Density-matrix conditions for a 12-site piece of the triangular lattice in the Hubbard model

The sites, with one orbital each, lie on a triangular grid:

     1   2
       3       4
 5       6   7   8
   9  10
    11  12

The 15 nearest-neighbour bonds are 1–2–3, 6–7–8, 9–10–11–12, 1–3, 3–6, 4–7, 4–8, 5–9, 6–10, 9–11 and 10–12. The Hamiltonian is H = −t Σ hᵢⱼ + U Σ nᵢ↑nᵢ↓, where hᵢⱼ = Σσ (c†ᵢσ cⱼσ + h.c.) hops along a bond. Here t = 1 and U = 6, so energies are in units of t.

We bound E₀, the lowest energy of this finite lattice model with 10 electrons and any spin, by minimizing ⟨H⟩ under conditions that every two-electron density matrix obeys. The dual solutions are verified in interval arithmetic.

Bounds are rounded outwards (lower ones down, upper ones up). Gaps, gains and their percentages come from the printed numbers.

The one-electron levels are −2.834, −2.274, −2, −0.793, −0.541, 0.597, 1 (four times), 1.669 and 2.176, so 10 free electrons close a shell below a gap of 1.138. The best determinant found, which breaks spin symmetry with |n↑ − n↓| up to 0.94, gives E₀ ≤ −7.025 and a Lanczos vector of spin 0 over 627,264 determinants gives E₀ ≤ −9.504, a correlation energy of 2.479.

Averaged over spin rotations and the eight permutations of the sites that preserve H, the one- and two-electron density matrices have 1696 distinct entries, which fix ⟨H⟩ and are tied by ⟨Σnᵢ⟩ = 10 and ⟨c†c(Σnᵢ − 10)⟩ = 0. Condition D asks for ⟨A†A⟩ ≥ 0 for every combination A of products cc, which gives blocks of 78 singlet and 66 triplet pairs. Alone, it lets all 45 electron pairs take the ground state of two electrons with the one-body terms divided by 9. That energy is at least −0.5738 for a singlet and −0.5676 for a triplet, so E₀ ≥ 45×(−0.5738) = −25.8210. This puts 7.59 electrons in one orbital.

Q does the same for c†c†, and G for c†c less a constant, with 144 charge and 144 spin operators. T1 and T2 ask for ⟨A†A + AA†⟩ ≥ 0 with A made of ccc or of c†cc, in which three-electron terms cancel. Here their terms lie on at most two sites or on one of the 18 connected triples. Symmetry splits the blocks further.

conditions | largest block | seconds | E₀ ≥ | gap/correlation energy
DQ | 41 | 3.3 | −13.756 | 172%
DG | 70 | 4.6 | −10.729 | 49%
DQG | 70 | 4.5 | −10.458 | 38%
DQG + T1 | 86 | 7.2 | −10.124 | 25%
DQG + T2 terms within a bond | 70 | 6.0 | −10.368 | 35%
DQG + T2 terms on any two sites | 194 | 14 | −10.024 | 21%
DQG + T1 + T2 | 266 | 14 | −9.801 | 12%

The optima found violate the missing conditions by these lowest eigenvalues, for A with a unit vector of coefficients over distinct products of spin orbitals.

optimum | Q (singlet, triplet) | G (charge, spin) | T1 (spin ½, 3/2) | T2 (spin ½, 3/2)
D | −3.9, −3.9 | −16, −30 | −3.2, −2.3 | −16, −15
DQ | imposed | −0.56, −0.64 | −0.11, −0.058 | −0.62, −0.62
DG | −0.065, ≥ 0 | imposed | −0.053, −0.012 | −0.076, −0.037
DQG | imposed | imposed | −0.046, −0.010 | −0.079, −0.042
DQG + T1 | imposed | imposed | imposed | −0.039, −0.032

A most violated T2 operator at the DQG optimum has 2%, 79% and 19% of its weight on one, two and three sites. Of the 0.657 that T1 and T2 gain together, T1 alone brings 51% and T2 within bonds 14%. Taking one block out of DQG lowers its unrounded bound by 1.085 for D's singlets, 0.628 for G's spin block, 0.272 for Q's singlets, 0.061 for G's charge block and 0.026 for D's triplets, and by under 0.001 for Q's triplets. Some of the uncertified optimal moments compare with the symmetry-averaged trial state's as follows.

moment | DQ | DQG | all five | trial state
⟨n₁⟩ | 0.791 | 0.812 | 0.809 | 0.815
⟨n₃⟩ | 0.818 | 0.801 | 0.778 | 0.772
⟨n₅⟩ | 0.914 | 0.940 | 0.965 | 0.975
⟨n₆⟩ | 0.907 | 0.882 | 0.913 | 0.923
⟨n₉⟩ | 0.905 | 0.889 | 0.912 | 0.923
⟨n₁↑n₁↓⟩ | 0.006 | 0.029 | 0.035 | 0.039
⟨n₃↑n₃↓⟩ | 0.007 | 0.032 | 0.045 | 0.049
⟨n₅↑n₅↓⟩ | 0.019 | 0.024 | 0.032 | 0.035
⟨n₆↑n₆↓⟩ | 0.025 | 0.047 | 0.069 | 0.089
⟨n₉↑n₉↓⟩ | 0.023 | 0.043 | 0.057 | 0.062
⟨h₁₂⟩ | 1.358 | 1.077 | 1.083 | 1.155
⟨h₁₃⟩ | 0.922 | 0.871 | 0.854 | 0.806
⟨h₃₆⟩ | 0.919 | 0.791 | 0.855 | 0.905
⟨h₅₉⟩ | 1.348 | 0.950 | 0.960 | 0.990
⟨h₆,₁₀⟩ | 0.836 | 0.747 | 0.802 | 0.782
⟨S₁·S₂⟩ | −0.925 | −0.359 | −0.357 | −0.425
⟨S₁·S₃⟩ | −0.378 | −0.173 | −0.151 | −0.115
⟨S₃·S₆⟩ | −0.447 | −0.191 | −0.197 | −0.218
⟨S₅·S₉⟩ | −1.057 | −0.440 | −0.472 | −0.510
natural occupation 4 | 1.799 | 1.503 | 1.538 | 1.653
natural occupation 5 | 1.663 | 1.356 | 1.433 | 1.503
natural occupation 6 | 0.201 | 0.478 | 0.509 | 0.482
natural occupation 7 | 0.112 | 0.274 | 0.267 | 0.238

As U varies, the first three rungs give these lower bounds.

U | best determinant | trial spin | E₀ ≤ | DQ | DG | DQG | last gap/correlation energy
−4 | −26.569 | 0 | −28.549 | −181.343 | −29.024 | −28.892 | 17%
1 | −14.730 | 0 | −14.907 | −15.513 | −14.953 | −14.937 | 17%
2 | −12.597 | 0 | −13.288 | −14.818 | −13.473 | −13.417 | 19%
4 | −9.053 | 0 | −10.959 | −14.110 | −11.636 | −11.480 | 27%
8 | −5.971 | 0 | −8.570 | −13.544 | −10.253 | −9.855 | 49%
16 | −4.577 | 0 | −6.889 | −13.177 | −9.535 | −8.843 | 85%